Grand potential of free fermions on the stacked square–octagon lattice with two types of bond at T = 1

The infinite stacked square–octagon lattice has sites A, B, C and D in each cell (r₁,r₂,r₃). With a bare letter meaning cell 0, the bonds of type 1 are the translates of A–B, A–C, A–D(0,−1,0), B–C(−1,0,0), B–D and C–D; those of type 2 are the translates of A–A(0,0,1), B–B(0,0,1), C–C(0,0,1) and D–D(0,0,1). Spinless fermions hop with the one-particle matrix h, whose elements are −2 on type 1 and −1 on type 2, at zero chemical potential. With Boltzmann's constant 1, bound W = −T ln 2 − Ω, where Ω is the grand potential per site.

Bounds are rounded outwards (lower ones down, upper ones up), and the gaps between them come from the printed numbers.

Over h's eigenvalues ε, Ω = ⟨ε⟩/2 − T⟨ln 2cosh(ε/2T)⟩. So W is the mean of g(x) = ln cosh((1/2)√x) over the spectrum of x = h². As a sum of T ln(1 + x/ν²) over Matsubara frequencies ν, g has derivatives of alternating sign. The largest absolute row sum of h is 8, so x ≤ 64.

Summing the squares in a row of hᵏ gives the diagonal of h²ᵏ.
h²: 3×2² + 2×1² = 14; h⁴: 14² + 8² + 10×4² + 2×1² = 422; h⁶: 2×60² + 52² + 2×39² + 2×24² + 2×16² + 8×12² + 6×8² + 6×6² + 2×1² = 16364; h⁸: 422² + 320² + 4×216² + 2×184² + 4×176² + 2×76² + 4×64² + 2×48² + 19×32² + 8×24² + 4×16² + 6×8² + 2×1² = 716742.

For k = 0, 1, …, the moments mₖ = ⟨xᵏ⟩ begin 1, 14, 422, 16364, 716742, 33699364, 1661818076, 84880648216. The means of (64 − x)xᵏ begin 50, 474, 10644, 330554, 12172124, 494941220.

A Gauss, Radau or Lobatto rule replaces the spectrum by a few weighted nodes with the same moments up to order K, fixing none, one or both ends of x's range as nodes. The others are the roots of a polynomial that is orthogonal under the weight which vanishes at those ends. The rule integrates a Hermite interpolant of g, whose remainder has one sign, so rules with a node at 0 give lower bounds and the others upper bounds.
K = 1: Lobatto gives (25/32) g(0) + (7/32) g(64), so W ≥ 0.723.
   Gauss gives g(14), so W ≤ 1.202.
K = 2: Radau gives (113/211) g(0) + (98/211) g(211/7), so W ≥ 0.954.
   Radau gives 0.9171 g(237/25) + (113/1363) g(64) ≈ 0.8174 + 0.2742, so W ≤ 1.092.
K = 3: Lobatto gives 0.4514 g(0) + 0.50809 g(1774/79) + 0.040476 g(64) ≈ 0 + 0.85610 + 0.13386, so W ≥ 0.989.
   Gauss, from the roots of 113x² − 5228x + 25506, gives 0.7596 g(5.543) + 0.2404 g(40.72) ≈ 0.437 + 0.601, so W ≤ 1.038.
K = 4: Radau, from the roots of 12753x² − 782195x + 8671157, gives 0.3578 g(0) + 0.497551 g(14.5258) + 0.14469 g(46.808) ≈ 0 + 0.61416 + 0.39482, so W ≥ 1.008.
   Radau, from the roots of 76881x² − 2870611x + 10846965, gives 0.6855 g(4.266) + 0.29262 g(33.072) + 0.02184 g(64) ≈ 0.315 + 0.640 + 0.072, so W ≤ 1.027.

Gaps are relative to the last row's midpoint, W ≈ 1.02, and some odd K are skipped.
K | W ≥ | W ≤ | gap/W
5 | 1.0132 | 1.0201 | 0.68%
6 | 1.0153 | 1.0181 | 0.27%
7 | 1.0159 | 1.0171 | 0.12%
8 | 1.01632 | 1.01678 | 0.045%
10 | 1.016495 | 1.016576 | 0.0079%
12 | 1.016526 | 1.016542 | 0.0016%
14 | 1.0165320 | 1.0165348 | 0.00027%
These rules and 14 exact moments took 0.5 s. The high-temperature series begins 7/4 − 211/96 + 4091/720 − 676923/35840 ≈ −13.65, with growing terms. Over a range of T, K = 8 gives:
T | W ≥ | W ≤
4 | 0.407772 | 0.407773
2 | 0.700422 | 0.700425
1 | 1.01632 | 1.01678
1/2 | 1.2509 | 1.2600
1/4 | 1.382 | 1.416

Now reverse the hopping's sign on the B–D bonds.
h²: 3×2² + 2×1² = 14; h⁴: 14² + 10×4² + 2×1² = 358; h⁶: 52² + 2×44² + 2×39² + 8×12² + 6×8² + 6×6² + 2×1² = 11372.
The moments become 1, 14, 358, 11372, 401094, 14957604, …, first differing at m₂. With the same K for both models, it takes K = 4 to prove that this lowers Ω, by W ≥ 1.053 against the old bound, W ≤ 1.027.